Squares of differential operators for a position-dependent mass

(a) On the line, with p = −i d/dx, let H = (1/2)px²p + p² + 2x² − 4x. Enclose E₀, the infimum of ⟨H⟩.
(b) As in (a), with H = (1/2)px²p + p² + 4x² − 4x.

Bounds are rounded outwards (lower ones down, upper ones up). Gaps and percentages come from the rounded numbers as printed.

(a) H is real, so take ψ real. Products are reduced by parts: ∫fψψ′ = −½∫f′ψ².

The squares
  (1/2)‖xψ′‖² = ⟨(1/2)px²p⟩
  ‖ψ′ + (7/5)xψ − (7/5)ψ‖² = ⟨p² + (49/25)x² − (98/25)x + 14/25⟩
  (1/25)‖xψ − ψ‖² = ⟨(1/25)x² − (2/25)x + 1/25⟩
add up to ⟨H + 3/5⟩, so E₀ ≥ −3/5 = −0.6.

Mixing xψ′ into the squares does better:
  (1/2)‖xψ′ + xψ − (1/2)ψ‖² = ⟨(1/2)px²p + (1/2)x² − (3/2)x + 3/8⟩
  ‖ψ′ + (6/5)xψ − ψ‖² = ⟨p² + (36/25)x² − (12/5)x − 1/5⟩
  (3/50)‖xψ − (5/6)ψ‖² = ⟨(3/50)x² − (1/10)x + 1/24⟩
These add up to ⟨H + 13/60⟩, so E₀ ≥ −13/60 > −0.22.

The state e^(−5(x − 3/4)²/8) has ⟨px²p⟩ = 141/128, ⟨p²⟩ = 5/8, ⟨x²⟩ = 77/80 and ⟨x⟩ = 3/4, so E₀ ≤ 141/256 + 5/8 + 77/40 − 3 = 129/1280 < 0.11.

So −0.22 ≤ E₀ ≤ 0.11, a gap of 19% of the height above the least value of H's Weyl symbol (1.75). Numerically (uncertified) E₀ ≈ −0.003. On the same scale the lower bounds −0.60 and −0.22 miss it by 34% and 12%, and the upper by 6.5%.

(b) The squares
  (1/2)‖xψ′‖² = ⟨(1/2)px²p⟩
  ‖ψ′ + 2xψ − ψ‖² = ⟨p² + 4x² − 4x − 1⟩
add up to ⟨H − 1⟩, so E₀ ≥ 1.

Mixing xψ′ into the squares does better:
  (1/2)‖xψ′ + (6/5)xψ + (2/25)ψ‖² = ⟨(1/2)px²p + (18/25)x² − (138/125)x − 23/625⟩
  ‖ψ′ + (9/5)xψ − (4/5)ψ‖² = ⟨p² + (81/25)x² − (72/25)x − 29/25⟩
  (1/25)‖xψ − (1/5)ψ‖² = ⟨(1/25)x² − (2/125)x + 1/625⟩
These add up to ⟨H − 747/625⟩, so E₀ ≥ 747/625 > 1.19.

The state e^(−(x − 1/2)²) has ⟨px²p⟩ = 1, ⟨p²⟩ = 1, ⟨x²⟩ = 1/2 and ⟨x⟩ = 1/2, so E₀ ≤ 1/2 + 1 + 2 − 2 = 3/2 = 1.5.

So 1.19 ≤ E₀ ≤ 1.50, a gap of 14% of the height above the least value of H's Weyl symbol (2.20). Numerically (uncertified) E₀ ≈ 1.449. On the same scale the lower bounds 1.00 and 1.19 miss it by 20% and 12%, and the upper by 2.3%.